GeH₃ torsion in (fluoromethyl)germane: the A–E splitting

The GeH₃ group of (fluoromethyl)germane (SMILES F[CH2][GeH3]) turns about its Ge–C bond. In cm⁻¹, on 2π-periodic functions,

H = −3.72 d²/dφ² + V, V = 511(1 − cos 3φ)/2.

V was fitted to MP2/def2-TZVPP energies along a relaxed scan, and F = 3.72 comes from the reduced moment of inertia; the rounded numbers define H.

H mixes the waves exp(imφ) only within a class of m modulo 3. Let E_A and E_E be the lowest levels for m ≡ 0 and m ≡ 1, and bound δ = E_E − E_A. All claims are about this model, not about experiment.

Bounds, including derived ones, are rounded outwards (lower ones down, upper ones up). Widths, ratios and the difference of two Ritz values come from the printed numbers.

With c = cos 3φ, V = 255.5 − 255.5c ≥ 0. The positive function exp(bc) has local energy Hψ/ψ = V + 33.48(bc − b²(1 − c²)). At b = 1.82 that is 144.6008 − 194.5664c + 110.8992c², least at c = 0.877, so by Barta's inequality both levels are at least 59.26.

In plane waves the diagonal is 3.72m² + 255.5, and m is coupled to m ± 3 by −127.75. For E_E keep the 5 waves m = −5, −2, 1, 4, 7, whose diagonal entries are 348.5, 270.38, 259.22, 315.02, 437.78. The lowest eigenvector of this block is about (0.259, 0.571, 0.650, 0.407, 0.140), and gives E_E ≤ 67.0.

Since V ≥ 0 and E_E ≤ 67, on the omitted waves H − E_E is at least the diagonal matrix 3.72m² − 67, which is 171.08 at m = −8 and 305 at m = 10, and larger beyond. Eliminating them (a Schur complement) therefore takes at most Σₘ H_am H_mb/(3.72m² − 67) from the block, as a matrix in a and b. The corners lose 127.75²/171.08 = 95.394 at m = −5 and 127.75²/305 = 53.508 at m = 7. With 56.4 subtracted from its diagonal, the lowered block has the positive pivots 196.7, 131.0, 78.25, 50.06, 1.9. So E_E ≥ 56.4.

Keeping more waves of least |m| in each class gives (fewer than 3 do not bound δ, and are left out):

waves | E_A | E_E | δ | width/final δ | time
3 | [−168, 91] | ≤ 93.4 | no bound | – | 8 ms
5 | [59.64, 66.14] | [56.4, 67.0] | [−10, 8] | 95000 | 10 ms
7 | [63.15, 63.38] | [63.07, 63.48] | [−0.31, 0.33] | 3400 | 30 ms
9 | [63.2310, 63.2357] | [63.2297, 63.2393] | [−0.006, 0.009] | 79 | 50 ms
11 | [63.232180, 63.232230] | [63.23235, 63.23248] | [0.00012, 0.00030] | 0.95 | 70 ms
13 | [63.23218963, 63.23218994] | [63.23238001, 63.23238091] | [0.0001900, 0.0001913] | 0.0068 | 100 ms
15 | [63.2321896749, 63.2321896761] | [63.2323801449, 63.2323801489] | [0.0001904688, 0.0001904740] | 2.7×10⁻⁵ | 100 ms

With 3 waves the omitted floor, 93 at |m| = 5, is not above the rounded upper bound 93.4, so E_E has no Schur bound. Barta's bound misses E_A by 4.0, or 21000 times δ, and the Schur bound overtakes it with 5 waves. The two levels' brackets separate with 11 waves. The difference of two Ritz values is no bound: with 9 waves it is 0.0036. For (fluoromethyl)germane the splitting is 5.7101 to 5.7103 MHz, 5.12×10⁻⁵ of the free rotor's value 3.72 cm⁻¹.

Changing one thing at a time:

change | waves | E_A | δ | lower end/0.0001904688
GeD₃ (F = 2.37) | 19 | [50.830, 50.831] | [3.314×10⁻⁶, 3.315×10⁻⁶] | 0.0174
GeT₃ (F = 1.91) | 21 | [45.760, 45.761] | [3.392×10⁻⁷, 3.393×10⁻⁷] | 0.00178
coefficient 511 lowered to 430 | 15 | [57.817, 57.818] | [0.0006055, 0.0006056] | 3.18
coefficient 511 raised to 590 | 17 | [68.111, 68.112] | [6.649×10⁻⁵, 6.650×10⁻⁵] | 0.349

Here H is Mathieu's operator with q = 511/33.48 ≈ 15.2628. The deep-well formula 200.88·√(2/π)·q^(3/4)·exp(−4√q) gives 0.0002022, which is 1.06 times the certified 0.0001904688.

Gaps and ratios use the printed bounds unless stated. Intermediate decimals and uncertified values are each rounded from full precision. The final splitting is the row with 15 waves.